Casimir bounds for Fe₁₄ as a hexacapped hexagonal bipyramid

All 14 sites are Fe³⁺ (s = 5/2). H = Σ J Sᵢ·Sⱼ over 36 bonds (model values, cm⁻¹):
J = 60 on 1–7, 1–12, 2–7, 2–8, 3–8, 3–9, 4–9, 4–10, 5–10, 5–11, 6–11, 6–12
J = 30 on 1–13, 1–14, 2–13, 2–14, 3–13, 3–14, 4–13, 4–14, 5–13, 5–14, 6–13, 6–14
J = 20 on 1–2, 1–6, 2–3, 3–4, 4–5, 5–6, 7–13, 8–14, 9–13, 10–14, 11–13, 12–14
Bound E₀, the lowest of its 7.8×10¹⁰ energies, by splitting H into solvable pieces.

Bounds, including those in the coupled state's steps, are rounded outwards (lower ones down, upper ones up). Gaps, the slack and its shares come from the printed numbers.

If H is a sum of pieces, E₀ is at least the sum of their lowest eigenvalues. S(A) sums the spins on the sites A, so S(A)² = Σ s(s+1) + 2Σ Sᵢ·Sⱼ. Two such spins of sizes a and b, coupled to c (written a ⊗ b → c), have S(A)·S(B) = [c(c+1) − a(a+1) − b(b+1)]/2. Images are under the 12 symmetries generated by (2 6)(3 5)(7 12)(8 11)(9 10)(13 14) and (1 2)(3 6)(4 5)(8 12)(9 11).

Minimizing each bond, E₀ ≥ −12×20×(5/2)×(5/2 + 1) − 12×60×(5/2)×(5/2 + 1) − 12×30×(5/2)×(5/2 + 1) = −11550. That would need S₁₃·S(1…7,9,11) = −9×8.75 = −78.75, below its minimum −58.75.

A star is a site with some of its neighbours. A linear program shares the couplings among stars:
  10 S₁·S(2,7,12,13,14) ≥ −10×(5/2)×(25/2 + 1) = −337.5 [12 images]
  10 S₁·S(7,12,13) ≥ −10×(5/2)×(15/2 + 1) = −212.5 [12 images]
  20 S₇·S(1,2,13) ≥ −20×(5/2)×(15/2 + 1) = −425 [6 images]
Pairs in several pieces get their full J: 2×10 = 20 on 1–2; 20 + 4×10 = 60 on 1–7; 3×10 = 30 on 1–13 (and pairs equivalent by symmetry). So E₀ ≥ −12×337.5 − 12×212.5 − 6×425 = −9150. No weights do better: ⟨Sᵢ·Sⱼ⟩ = −6.25 on 1–2, 1–13, 7–13; −7.5 on 1–7 (and images) obeys all such inequalities at this energy. But it makes S(1,2,7,13)² = 35 + 2×(−4×6.25 − 2×7.5) = −45, below its minimum 0.

Adding triangles and tetrahedra:
  10 S₁·S(7,12,13,14) ≥ −10×(5/2)×(10 + 1) = −275 [6 images]
  10 S(1,2,7,13)² ≥ 0 [6 images]
  30 S₁·S(7,12) ≥ −30×(5/2)×(5 + 1) = −450; likewise S₂·S(7,8), S₃·S(8,9), S₄·S(9,10), S₅·S(10,11) and S₆·S(11,12)
Pairs in several pieces get their full J: 30 + 20 + 10 = 60 on 1–7; 20 + 10 = 30 on 1–13 (and pairs equivalent by symmetry). Subtract the squares' s(s+1) terms, 240×8.75 = 2100. So E₀ ≥ −6×275 − 6×450 − 2100 = −6450. Bicliques such as S(13,14)·S(1…6) gain nothing.

S(A)², S(B)² and S(A)·S(B) commute, so mixed pieces are solvable too, bonded or not:
  4.2 S₁·S(2,7,12,13,14) + 0.7 S(2,7,12,13,14)² is least at 5/2 ⊗ 15/2 → 5: 4.2×(−21.25) + 0.7×63.75 = −44.625 [12 images]
  18.2 S₁·S(7,12,13,14) + 2.3 S(7,12,13,14)² is least at 5/2 ⊗ 9 → 13/2: 18.2×(−25) + 2.3×90 = −248 [6 images]
  −1.4 S(7,13)·S(3,8,14) + 0.3 S(7,13)² + S(3,8,14)² is least at 5 ⊗ 7/2 → 17/2: −1.4×17.5 + 0.3×30 + 15.75 = 0.25 [12 images]
  30 S₇·S(1,2) + 5.8 S(1,2)² is least at 5/2 ⊗ 5 → 5/2: 30×(−15) + 5.8×30 = −276 [6 images]
  −4.6 S₇·S₈ ≥ −4.6×(5/2)×(5/2) = −28.75; likewise S₇·S₁₂, S₈·S₉, S₉·S₁₀, S₁₀·S₁₁ and S₁₁·S₁₂
  −9.2 S₇·S₁₄ ≥ −9.2×(5/2)×(5/2) = −57.5; likewise S₈·S₁₃, S₉·S₁₄, S₁₀·S₁₃, S₁₁·S₁₄ and S₁₂·S₁₃
  −27.6 S₁₃·S₁₄ ≥ −27.6×(5/2)×(5/2) = −172.5
Pairs in several pieces get their full J: 11.6 + 2×4.2 = 20 on 1–2; 30 + 18.2 + 2×4.2 + 2 + 1.4 = 60 on 1–7; 1.4 − 1.4 = 0 on 1–8; 18.2 + 2×4.2 + 2 + 2×1.4 − 1.4 = 30 on 1–13; 4.6 + 2×1.4 − 2×1.4 − 4.6 = 0 on 7–8; 2×4.6 + 2×2 + 4×1.4 + 2×0.6 = 20 on 7–13; 2×4.6 + 4×1.4 − 4×1.4 − 9.2 = 0 on 7–14; 6×4.6 + 12×1.4 − 12×1.4 − 27.6 = 0 on 13–14 (and pairs equivalent by symmetry). Subtract the squares' s(s+1) terms, 210×8.75 = 1837.5. So E₀ ≥ −12×44.625 − 6×248 + 12×0.25 − 6×276 − 6×28.75 − 6×57.5 − 172.5 − 1837.5 = −6204.

Any state's mean energy bounds E₀ from above. A collinear state with 7…14 down frustrates 1–2, 1–6, 2–3, 3–4, 4–5, 5–6, 7–13, 8–14, 9–13, 10–14, 11–13, 12–14 and gives −12×375 − 12×187.5 + 12×125 = −5250. In a coupled state Sᵢ acts as gᵢS(A) (projection theorem), with g = 1 at first. Joining A to B adds the energy K times the product S(A)·S(B), where K = Σ J gᵢgⱼ over the bonds between them:
  Align S(1,2) to 5: g = 1/2, inner bonds 20×6.25 = 125.
  Align S(11,12,13,14) to 10: g = 1/4, inner bonds 2×20×6.25 = 250.
  S₆ with S(11,12,13,14), 5/2 ⊗ 10 → 15/2: product (63.75 − 8.75 − 110)/2 = −27.5, K = 2×60×(1/4) + 2×30×(1/4) = 45, energy −1237.5; g scales by (8.75 − 27.5)/63.75 = −5/17 and 22/17.
  S(6,11,12,13,14) with S₁₀, 15/2 ⊗ 5/2 → 10: product (110 − 63.75 − 8.75)/2 = 18.75, K = 20×(11/34) = 110/17, energy 4125/34; g scales by (63.75 + 18.75)/110 = 3/4 and 1/4.
  S₅ with S(6,10…14), 5/2 ⊗ 10 → 15/2: product (63.75 − 8.75 − 110)/2 = −27.5, K = 20×(−15/68) + 60×(1/4) + 60×(33/136) + 2×30×(33/136) = 675/17, energy −37125/34; g scales by (8.75 − 27.5)/63.75 = −5/17 and 22/17.
  S(5,6,10…14) with S₉, 15/2 ⊗ 5/2 → 10: product (110 − 63.75 − 8.75)/2 = 18.75, K = 20×(363/1156) = 1815/289, energy < 117.76; g scales by (63.75 + 18.75)/110 = 3/4 and 1/4.
  S₄ with S(5,6,9…14), 5/2 ⊗ 10 → 15/2: product (63.75 − 8.75 − 110)/2 = −27.5, K = 20×(−15/68) + 60×(1/4) + 60×(33/136) + 2×30×(1089/4624) > 39.2776, energy < −1080.13; g scales by (8.75 − 27.5)/63.75 = −5/17 and 22/17.
  S(4,5,6,9…14) with S₈, 15/2 ⊗ 5/2 → 10: product (110 − 63.75 − 8.75)/2 = 18.75, K = 20×(11979/39304) < 6.0956, energy < 114.30; g scales by (63.75 + 18.75)/110 = 3/4 and 1/4.
  S₃ with S(4,5,6,8…14), 5/2 ⊗ 10 → 15/2: product (63.75 − 8.75 − 110)/2 = −27.5, K = 20×(−15/68) + 60×(1/4) + 60×(33/136) + 2×30×(35937/157216) > 38.8620, energy < −1068.70; g scales by (8.75 − 27.5)/63.75 = −5/17 and 22/17.
  S(3,4,5,6,8…14) with S₇, 15/2 ⊗ 5/2 → 10: product (110 − 63.75 − 8.75)/2 = 18.75, K = 20×(395307/1336336) < 5.9163, energy < 110.94; g scales by (63.75 + 18.75)/110 = 3/4 and 1/4.
  S(1,2) with S(3…14), 5 ⊗ 10 → 5: product (30 − 30 − 110)/2 = −55, K > 38.0240, energy < −2091.32.
So E₀ ≤ 125 + 250 − 1237.5 + 4125/34 − 37125/34 + 117.76 − 1080.13 + 114.30 − 1068.70 + 110.94 − 2091.32 < −5730.2, with S = 5.

method | certified E₀ | relative gap to −5949.0
36 bonds | ≥ −11550.0 | 94%
+ 1370 stars | ≥ −9150.0 | 54%
+ 36 triangles and tetrahedra | ≥ −6450.0 | 8.4%
+ 129 bicliques | ≥ −6450.0 | 8.4%
49 pieces as above | ≥ −6204.0 | 4.3%
best mixed pieces found on pairs, ≤ 6 connected sites, stars or bicliques (0.5 s) | ≥ −6177.9 | 3.8%
SDP, ⟨O†O⟩ ≥ 0 for O linear in the spins (13 moments, <0.1 s) | ≥ −7350.1 | 24%
SDP, O quadratic (412 moments, 2 s) | ≥ −5960.0 | 0.18%
collinear | ≤ −5250.0 | 12%
coupled | ≤ −5730.2 | 3.7%
matrix-product state (80 multiplets kept, S = 5, 13 s) | ≤ −5949.0 | 0

Uncertified ⟨Sᵢ·Sⱼ⟩, averaged over images, in the matrix-product state (coupled state in brackets): 5.77 (6.01) on 1–2, −7.07 (−6.74) on 1–7, −6.27 (−6.42) on 1–13, 5.90 (5.95) on 7–13. The last split's slack, −5949 + 6204 = 255, divides among its pieces by how far their means in that state (from unrounded correlations) exceed their minima:
piece | mean | minimum | share with images
30 S₇·S(1,2) + 5.8 S(1,2)² | −256 | −276 | 47%
18.2 S₁·S(7,12,13,14) + 2.3 S(7,12,13,14)² | −241.3 | −248 | 16%
−1.4 S(7,13)·S(3,8,14) + 0.3 S(7,13)² + S(3,8,14)² | 3.1 | 0.25 | 13%
4.2 S₁·S(2,7,12,13,14) + 0.7 S(2,7,12,13,14)² | −42.3 | −44.625 | 11%
−9.2 S₇·S₁₄ | −54.3 | −57.5 | 8%
−4.6 S₇·S₈ | −26.6 | −28.75 | 5%
−27.6 S₁₃·S₁₄ | −172.49 | −172.5 | <0.5%